Bounds from concavity in the Hubbard model of poly(butadiynylene azomethine)

An infinite chain of C5HN units is modelled by one π orbital on each of the sites A, B, C, D, E (carbon); F (imine nitrogen). Each cell's bonds, with the far end's cell offset in brackets, are of six types:
  α: A–B, with t = 3
  β: C–D, with t = 3
  γ: E–F, with t = 2.6
  δ: B–C, with t = 2.2
  ζ: D–E, with t = 2.2
  θ: F–A(1), with t = 2.2
Each site has two bonds.

  H = −Σ_bonds t T_ij + Σ_sites [(U/2) q_i² + ε q_i],

with T_ij = Σ_σ (c†_iσ c_jσ + h.c.) and q_i = n_i − 1. Here U = 8; ε = 0 on A, B, C, D and E; ε = −1.2 on F. Energies are in eV. There is n = 1 electron per site, and e is the ground-state energy per site. What do energy bounds at other values of U prove about w = ⟨∂H/∂U⟩ per site, in any ground state at U = 8?

Bounds on e and w are rounded outwards (lower ones down, upper ones up). Gaps come from the printed numbers.

Here w = (1/12)⟨q_i² on A⟩ + (1/12)⟨q_i² on B⟩ + (1/12)⟨q_i² on C⟩ + (1/12)⟨q_i² on D⟩ + (1/12)⟨q_i² on E⟩ + (1/12)⟨q_i² on F⟩, averaged over equivalent terms. The ground state at U = 8 is a trial state at any other U, so e(U) ≤ e(8) + (U − 8)w. A lower bound at a larger U therefore limits w from below, and one at a smaller U from above.

Lower bounds come from Anderson's argument. In a symmetry-averaged state equivalent terms have equal means, so one cell of H − μ Σ q_i has the same mean as any cluster operator h with the same total coefficient for each type of term. That mean is at least the lowest level of h over all particle numbers, or the sum of these if several clusters share h. The coefficients are optimized on the sites A0 B0 C0 D0 (I) and D0 E0 F0 A1 (II), and then on A0 B0 C0 D0 E0 F0 A1 and B0 C0 D0 E0 F0 A1 B1, there with T_ij and S_i·S_j allowed on further pairs (S_i the spin at i), in 10 s a point. Sites are named by position, so B1 is site B of cell 1. Upper bounds are from matrix-product states of bond dimension up to 56. The gap between the two is given relative to the energy that the upper bound gains over uncorrelated sites, filled at random so as to minimize just the on-site terms. These have energy 0.

At U = 8, with sites numbered from 1 as listed, the coefficients on four sites, at μ = −0.6, round to
  h on I = −3 T_12 − 3 T_34 − 2.2 T_23 + 2.59 q_1² + 4 q_2² + 4 q_3² + 2.59 q_4² + 0.74 q_1 + 0.6 q_2 + 0.6 q_3 + 0.46 q_4.
  h on II = −2.6 T_23 − 2.2 T_12 − 2.2 T_34 + 1.41 q_4² + 1.41 q_1² + 4 q_2² + 4 q_3² − 0.6 q_3 − 0.14 q_4 + 0.14 q_1 + 0.6 q_2.
With 0, 1, 2, … electrons the lowest levels are about 10.78, 3.48, −2.38, −5.49, −7.692, −4.29, 0.02, 7.08, 15.58 on I; 10.82, 3.35, −2.09, −4.36, −5.995, −4.36, −2.09, 3.35, 10.82 on II. The proved minima give e ≥ [−7.6920 − 5.9949]/6 ≥ −2.282.

At U = 16, the coefficients on four sites, at μ = −0.6, round to
  h on I = −3 T_12 − 3 T_34 − 2.2 T_23 + 5.53 q_1² + 8 q_2² + 8 q_3² + 5.53 q_4² + 0.79 q_1 + 0.6 q_2 + 0.6 q_3 + 0.41 q_4.
  h on II = −2.6 T_23 − 2.2 T_12 − 2.2 T_34 + 2.47 q_4² + 2.47 q_1² + 8 q_2² + 8 q_3² − 0.6 q_3 − 0.19 q_4 + 0.19 q_1 + 0.6 q_2.
The levels are about 24.66, 13.59, 4.68, −0.68, −4.916, 0.52, 7.08, 17.19, 29.46 on I; 20.94, 9.72, 1.79, −1.32, −3.848, −1.32, 1.79, 9.72, 20.94 on II. The proved minima give e ≥ [−4.9165 − 3.8480]/6 ≥ −1.461.

The table's other lower bounds, including all those on 7 sites, come from separate certificates that are not shown. Unless stated otherwise, what follows uses the better lower bound in each row.
U | lower bound, 4 sites | lower bound, 7 sites | upper bound | gap
0 | −3.843 | −3.421 | – | –
2 | −3.370 | −2.945 | – | –
4 | −2.953 | −2.528 | −2.442 | 3.5%
6 | −2.591 | −2.170 | – | –
8 | −2.282 | −1.871 | −1.806 | 3.6%
12 | −1.800 | −1.426 | – | –
16 | −1.461 | −1.132 | −1.106 | 2.4%
24 | −1.041 | −0.789 | – | –
32 | −0.801 | −0.602 | – | –

The chords from U = 8 are:
  to 0: w ≤ (−1.806 + 3.421)/8 ≤ 0.202
  to 2: w ≤ (−1.806 + 2.945)/6 ≤ 0.190
  to 4: w ≤ (−1.806 + 2.528)/4 ≤ 0.181
  to 6: w ≤ (−1.806 + 2.170)/2 ≤ 0.182
  to 12: w ≥ (−1.426 + 1.806)/4 ≥ 0.095
  to 16: w ≥ (−1.132 + 1.806)/8 ≥ 0.084
  to 24: w ≥ (−0.789 + 1.806)/16 ≥ 0.063
  to 32: w ≥ (−0.602 + 1.806)/24 ≥ 0.050
So 0.095 ≤ w ≤ 0.181, from U = 12 and 4. The trial state has 0.129 (uncertified). With four sites the range is 0.047 to 0.255. The short chord to 6 is not the best, and over so small a step the gap 0.065 amounts to 0.033 in w.

At U = 4 the best chords go to 8 and 0: w ≥ (−1.871 + 2.442)/4 ≥ 0.142 and w ≤ (−2.442 + 3.421)/4 ≤ 0.245, against 0.190 in the trial state.
At U = 16 the best chords go to 24 and 12: w ≥ (−0.789 + 1.106)/8 ≥ 0.039 and w ≤ (−1.106 + 1.426)/4 ≤ 0.080, against 0.057 in the trial state.
Thus w falls by at least 0.062 from U = 4 to 16. Concavity also fills in the table: e(10) is at least the average of −1.871 and −1.426, so at least −1.649, and at most −1.806 + 2 × (0.181) ≤ −1.444 eV.